Interstitial ordering on the fcc lattice, with a hard core, V₆ and V₈

The infinite fcc lattice consists of the integer points (x, y, z) with x + y + z even, with metric R² = x² + y² + z². Each site has an occupation n = 0 or 1, and H = Σ V nᵢnⱼ, counting each pair once, with couplings labelled by symmetry class. No two particles may form a pair of class 1, 2, 3, 4 or 5. The particles model guest atoms in the octahedral holes of an fcc host, ignoring any lower symmetry of the host.

class | R² | example | pairs per site
1 | 2 | (0,0,0) to (1,1,0) | 6
2 | 4 | (0,0,0) to (2,0,0) | 3
3 | 6 | (0,0,0) to (2,1,1) | 12
4 | 8 | (0,0,0) to (2,2,0) | 6
5 | 10 | (0,0,0) to (3,1,0) | 12
6 | 12 | (0,0,0) to (2,2,2) | 4
8 | 16 | (0,0,0) to (4,0,0) | 3

Bound the least energy per site E₀ at each filling θ from 0 to close packing, for (V₆, V₈) = (−6, 5).

With spatial averages θ = ⟨n⟩ and P = ⟨nᵢnⱼ⟩, the energy per site is E = 4V₆P₆ + 3V₈P₈. An inequality that holds in every state of a small cluster can be averaged over all the cluster's symmetry images. That makes it a linear constraint on these moments in any configuration, periodic or not. Below, a, b, c, … are the values on a cluster's sites, in order, and brackets give the classes of their pairs. Coexisting domains of two structures attain the chord between their points (θ, E). Kanamori's method proves a chord to be E₀ by writing E minus the chord as a sum of nonnegative terms.

For (−6, 5), E = −24P₆ + 15P₈. A search of periodic cells suggests these structures, with moments (θ, P₆, P₈):
I: the empty lattice; (0, 0, 0); E = 0
II: particles only at (0,0,0), (−2,2,2), with periods (4,4,0), (4,0,4), (0,4,4) (64-site cell); (1/32, 1/64, 0); E = −3/8
III: particles only at (0,0,0), with periods (2,2,2), (2,−2,2), (−2,2,2) (16-site cell); (1/16, 1/16, 1/16); E = −9/16

On the triangle a (−2,0,0), b (2,0,0), c (0,2,2) [ac, bc in class 6; ab in 8], the integer N = a+b−c has ⟨N⟩ = θ and ⟨N²⟩ = 3θ − 4P₆ + 2P₈, so N(N−1) ≥ 0 gives L₁ = θ − 2P₆ + P₈ ≥ 0.
Chord I–II is exact, as E + 12θ = 12L₁ + 3P₈ ≥ 0.
On the 26-site cluster a (1,0,−1), b (0,1,−1), c (2,1,−1), d (1,2,−1), e (1,−1,0), f (0,0,0), g (2,0,0), k (−1,1,0), l (1,1,0), m (3,1,0), o (0,2,0), p (2,2,0), r (1,3,0), s (1,0,1), t (0,1,1), u (2,1,1), v (1,2,1), w (1,−1,2), β (0,0,2), γ (2,0,2), ζ (−1,1,2), η (1,1,2), κ (3,1,2), ξ (0,2,2), π (2,2,2), ρ (1,3,2), add these lines, whose means follow the arrows:
  w + ζ + κ + ρ − (a + b + c + d + e + f + g + k + l + m + o + p + r + s + t + u + v + β + γ + η + ξ + π) → −18θ
  fπ + gξ + oγ + pβ − (eζ + eκ + kw + kρ + mw + mρ + rζ + rκ) → −4P₆
  3(er + km) → 6P₈
  aξ + aπ + bγ + bπ + cβ + cξ + dβ + dγ + eξ + eπ + kγ + kπ + mβ + mξ + rβ + rγ − (aζ + aκ + bw + bρ + cw + cρ + dζ + dκ + fκ + fρ + gζ + gρ + ow + oκ + pw + pζ) → 0, in a further class 7, with R² = 14
Over 97 allowed states the least sum is −1, so L₂ = 1 − 18θ − 4P₆ + 6P₈ ≥ 0.
Chord II–III is not proved: E − (−6θ − 3/10) = (57/5)L₁ + (3/10)L₂ + (9/5)P₈ ≥ 0 falls 9/80 short, at moments (1/20, 1/40, 0) for which no structure was found.
On a (0,−1,−1), b (−1,0,−1), c (1,0,−1), d (0,1,−1), e (−1,−1,0), f (1,−1,0), g (0,0,0), k (2,0,0), l (−1,1,0), m (1,1,0), o (0,2,0), p (0,−1,1), r (−1,0,1), s (1,0,1), t (0,1,1), u (0,0,2) [all pairs excluded], only one particle fits, so L₃ = 1 − 16θ ≥ 0.
Also 1/16 − θ = (1/16)L₃, so III is close-packed.

A linear program at fixed θ also bounds E₀, starting from the range that the one-site moment leaves each term alone (Fréchet's inequalities). The table gives its bound at the θ of II and III as larger clusters are admitted, and the worst gap there, relative to |E| = 9/16 of III.

θ | 1/32 | 1/16 | gap
each term alone (Fréchet) | −3/4 | −3/2 | 167%
plus L on ≤ 3 sites | −3/8 | −3/4 | 33%
plus L on ≤ 16 sites | −3/8 | −3/4 | 33%
plus L on ≤ 26 sites | −3/8 | −9/16 | 0

The searches whose results were kept took 0.2 s, with candidate clusters and inequalities already listed.